A particle in an undecomino with one partition

· A · · B
C D E F G
H I J K ·

A to K are unit squares. A wall of zero thickness stands between F and K. Bound the lowest eigenvalue λ of the continuum −∇² in the lettered region, with ψ = 0 on its walls. Where is the coarse lower bound's slack?

Bounds are rounded outwards (lower ones down, upper ones up). Gaps come from the printed bounds.

Enlarging the region lowers λ, so the enclosing 5×3 box gives λ ≥ π²(1/25 + 1/9) ≥ 1.491. Rounding it into a disc of the same area 11 also lowers it (Faber–Krahn), so λ ≥ 2.4048²π/11 ≥ 1.651. Along a wall-to-wall chord of length ℓ, the kinetic energy is at least π²/ℓ² per unit probability. Summed over the axis-parallel chords through a point, 1/ℓ² is 1/25 + 1/9 = 34/225 in D; 1/16 + 1/9 = 25/144 in I; 1/25 + 1/4 = 29/100 in C, E and G; 1/16 + 1/4 = 5/16 in H and J; 1/25 + 1 = 26/25 in F; 1/16 + 1 = 17/16 in K; and no less in A and B. So λ ≥ 34π²/225 ≥ 1.491.

The inscribed 3×2 rectangle CDEHIJ gives λ ≤ 13π²/36 ≤ 3.565. A better trial state mixes the normalized ground states of four rectangles, each extended by zero: u₁ on CDEHIJ (3×2, level 3.565), u₂ on CDEFG (5×1, level 10.27), u₃ on HIJK (4×1, level 10.49) and u₄ on ADI (1×3, level 10.97). Where they overlap, (∫uᵢuⱼ, ∫∇uᵢ·∇uⱼ) is (0.439, 1.26) for u₁u₂; (0.534, 1.65) for u₁u₃; (0.580, 1.28) for u₁u₄; (0.326, 0.488) for u₂u₄; (0.207, 0.356) for u₃u₄. These are rounded to the safe side, and ψ = 20u₁ + u₂ + u₃ + 2u₄ has ∫ψ² ≥ 493.452 and ∫|∇ψ|² ≤ 1712.816, so λ ≤ 3.472.

Hersch's method gives each shared edge its own number p, and adds p∫ψ² over that edge to the energy on one side and −p∫ψ² on the other, which changes nothing in total. Each square then separates into intervals with these Robin coefficients at their ends (∞ at walls), and λ is at least the lowest square's level. The table gives each interval's two coefficients and its ground state, with rounded constants and coordinates measured within the square, and adds up the exact levels, each rounded down.

square | x ends: ground state | y ends: ground state | level ≥
A | (∞, ∞): sin(πx) | (−2.65, ∞): sinh(2.62(1−y)) | 9.869 − 6.876 = 2.993
B | (∞, ∞): sin(πx) | (−2.65, ∞): sinh(2.62(1−y)) | 9.869 − 6.876 = 2.993
C | (∞, −0.97): sin(0.299x) | (0.23, ∞): sin(1.70(1−y)) | 0.089 + 2.906 = 2.995
D | (0.97, 0.64): cos(1.18x − 0.69) | (0.16, 2.65): sin(1.26(1−y) + 0.44) | 1.399 + 1.575 = 2.974
E | (−0.64, 2.62): sin(0.426(1−x) + 0.16) | (0.17, ∞): sin(1.67(1−y)) | 0.181 + 2.795 = 2.976
F | (−2.62, 1.79): cosh(2.63(1−x) + 0.83) | (∞, ∞): sin(πy) | −6.892 + 9.869 = 2.977
G | (−1.79, ∞): sinh(1.67(1−x)) | (∞, 2.65): sin(2.40y) | −2.778 + 5.782 = 3.004
H | (∞, −0.64): sin(1.00x) | (∞, −0.23): sin(1.41y) | 1.005 + 1.985 = 2.990
I | (0.64, 0.29): cos(0.916x − 0.61) | (∞, −0.16): sin(1.46y) | 0.839 + 2.136 = 2.975
J | (−0.29, 2.65): sin(0.931(1−x) + 0.34) | (∞, −0.17): sin(1.45y) | 0.866 + 2.115 = 2.981
K | (−2.65, ∞): sinh(2.62(1−x)) | (∞, ∞): sin(πy) | −6.876 + 9.869 = 2.993

Hence λ ≥ 2.974, set by D. Subdividing tightens this. Each row below uses the optimal p on its grid for the lower bound, and Rayleigh–Ritz with piecewise biquadratic functions for the upper one. Graded parts grow as 1:3:5:… from both ends.

parts per side | numbers p | functions | lower | upper | gap/upper | time
1 | 12 | 25 | 2.979 | 3.217 | 7.4% | 10 ms
2 equal | 68 | 137 | 3.021 | 3.175 | 4.9% | 20 ms
4 equal | 312 | 625 | 3.077 | 3.159 | 2.6% | 50 ms
8 equal | 1328 | 2657 | 3.111 | 3.151 | 1.3% | 0.1 s
8 graded | 1328 | 2657 | 3.128 | 3.146 | 0.57% | 0.1 s
16 graded | 5472 | 10945 | 3.1396 | 3.1449 | 0.17% | 0.7 s

The certificate's 2.974 closes 89% of the gap between Faber–Krahn's 1.651 and the upper bound 3.1449.

With undivided squares, the best p makes all 11 levels equal, and their Lagrange multipliers act as probabilities. On the best trial state the 11 inequalities have a total slack of 3.1449 − 2.979 ≈ 0.17. The shares, uncertified, are:

square | multiplier | trial probability | slack
D | 34.2% | 33.6% | 51.5%
I | 22.4% | 25.1% | 0.6%
E | 14.2% | 13.0% | 15.7%
J | 12.5% | 11.5% | 14.6%
C | 7.7% | 8.2% | 4.3%
H | 6.4% | 7.1% | 0.3%
A | 1.6% | 1.0% | 4.8%
F | 0.5% | 0.3% | 4.1%
K | 0.5% | 0.2% | 4.1%
the other two together | <0.1% | <0.1% | <0.1%